An electron in a layer with image forces and an electric field: Temple and Lehmann bounds

In effective atomic units, H = −½ d²/dz² − 0.25/z + 20z acts in the 1D continuum region 0 < z < 1, with ψ = 0 on both walls. The 1/z term is the attraction to an image charge. The electric force is 20, towards the left wall. Enclose E, the lowest level.

Bounds, including intermediate ones, are rounded outwards (lower ones down, upper ones up). Gaps and percentages come from the printed numbers.

If E < ρ ≤ E₂, the second level, then (H − E)(H − ρ) ≥ 0. That gives Temple's E ≥ ⟨H⟩ − variance/(ρ − ⟨H⟩) whenever ⟨H⟩ < ρ. The term 20z is at least 0. Removing the wall at z = 1 lowers every level, to the Coulomb level n = 2, so E₂ ≥ −0.25²/(2·2²) ≥ −0.007813. A share 0.04 of the kinetic energy holds −0.25/z above its level n = 1, −0.03125/0.04. The other 0.96 sees the empty cavity, whose second level exceeds 19.73, so E₂ ≥ 0.96·19.73 − 0.03125/0.04 ≥ 18.15. The tangent 0.25/z ≤ (3/32)/z² + 1/6 turns the empty cavity's Bessel order 1/2 into 1/4. That function's second positive zero exceeds 5.906, so E₂ ≥ 5.906²/2 − 1/6 ≥ 17.27. Rounding down, take ρ = 18.

Put z = x and write ψ = f(x). On 0 < x < 1,
  Hf = [−2x f″ − (1 − 80x²)f]/(4x).
The measure is dx, and f needs f(0) = 0 and f(1) = 0. The first four basis functions are
  f₁ = x − x²,  Hf₁ = 3/4 + (1/4)x + 20x² − 20x³
  f₂ = x² − x³,  Hf₂ = −1 + (11/4)x + (1/4)x² + 20x³ − 20x⁴
  f₃ = x³ − x⁴,  Hf₃ = −3x + (23/4)x² + (1/4)x³ + 20x⁴ − 20x⁵
  f₄ = x⁴ − x⁵,  Hf₄ = −6x² + (39/4)x³ + (1/4)x⁴ + 20x⁵ − 20x⁶
i, j | ⟨fᵢ, fⱼ⟩ | ⟨fᵢ, Hfⱼ⟩ | ⟨Hfᵢ, Hfⱼ⟩
1, 1 | 1/30 | 23/48 | 849/112
1, 2 | 1/60 | 223/840 | 2245/448
2, 2 | 1/105 | 61/336 | 44881/10080
1, 3 | 1/105 | 277/1680 | 36691/10080
2, 3 | 1/168 | 8/63 | 73433/20160
3, 3 | 1/252 | 977/10080 | 4155/1232
1, 4 | 1/168 | 139/1260 | 56009/20160
2, 4 | 1/252 | 929/10080 | 28253/9240
3, 4 | 1/360 | 119/1584 | 30441/9856
4, 4 | 1/495 | 6803/110880 | 8721331/2882880

Alone, f₁ has ⟨H⟩ = 115/8 ≈ 14.375 and variance 20.77. Subtracting 20.77/3.625 ≈ 5.730 gives E ≥ 8.64.
The 2×2 secular equation 112ε² − 4984ε + 46609 = 0 has roots 13.367 and 31.134 (rounded up), so E ≤ 13.367. Lehmann's vector, which maximizes the Temple bound, is near
  f = 2f₁ − f₂ = 2x − 3x² + x³,
  Hf = 5/2 − (9/4)x + (159/4)x² − 60x³ + 20x⁴,
with ⟨H⟩ = 1741/128 ≈ 13.60 and variance 8.319. Subtracting 8.319/4.4 ≈ 1.89 gives E ≥ 11.71.
The 3×3 secular equation 192ε³ − 20040ε² + 586352ε − 4715329 = 0 has roots 13.365, 30.237 and 60.774 (rounded up), so E ≤ 13.365. Lehmann's vector is near
  f = 2f₁ − f₃ = 2x − 2x² − x³ + x⁴,
  Hf = 3/2 + (7/2)x + (137/4)x² − (161/4)x³ − 20x⁴ + 20x⁵,
with ⟨H⟩ = 13649/1000 ≈ 13.649 and variance 6.576. Subtracting 6.576/4.351 ≈ 1.511 gives E ≥ 12.13.
The 4×4 secular equation ε⁴ − 212.0000ε³ + 14166.95ε² − 345701.6ε + 2.560295e6 ≈ 0 has roots 13.314, 29.356, 59.820 and 109.52 (rounded up), so E ≤ 13.314. Lehmann's vector is near
  f = 6f₁ + 3f₂ − 17f₃ + 10f₄ = 6x − 3x² − 20x³ + 27x⁴ − 10x⁵,
  Hf = 3/2 + (243/4)x − 37x² + (133/4)x³ − (795/2)x⁴ + 540x⁵ − 200x⁶,
with ⟨H⟩ = 1022821/76784 ≈ 13.32076 and variance 0.4645. Subtracting 0.4645/4.679 ≈ 0.09927 gives E ≥ 13.2214.

More polynomials close the gap, which is given relative to Δ = E₂ − E ≈ 15.9:
functions | Ritz upper | Temple with Ritz's vector | Lehmann lower | gap/Δ | seconds
1 | 14.4 | 8.6 | 8.6 | 0.36 | 0.003
2 | 13.4 | 11.2 | 11.8 | 0.10 | 0.002
3 | 13.4 | 11.3 | 12.2 | 0.075 | 0.003
4 | 13.314 | 13.147 | 13.229 | 0.0053 | 0.004
6 | 13.3109 | 13.3065 | 13.3089 | 1.3e-4 | 0.008
8 | 13.31079231 | 13.31078995 | 13.31079146 | 5.3e-8 | 0.01

The lower bound that each floor gives, with four functions (the last is min Hψ/ψ for a polynomial with one node):
floor | ρ | Lehmann
free atom | −0.007813 | no bound
shared kinetic energy | 18.15 | 13.2319
inverse-square tangent | 17.27 | 13.2121
local energy | 29.2 | 13.3104
At ρ = 18, raising the lower bound from 13.229 to 13.31079146 closes 96.2% of the 4-function gap.

The lowest level of H + gz is concave in g, with slope ⟨z⟩. Local-energy bounds put it above 13.351717 at g = 0.1, above 13.269830 at g = −0.1 and below 13.310793 at g = 0. The two chords give 0.40924 ≤ ⟨z⟩ ≤ 0.40963.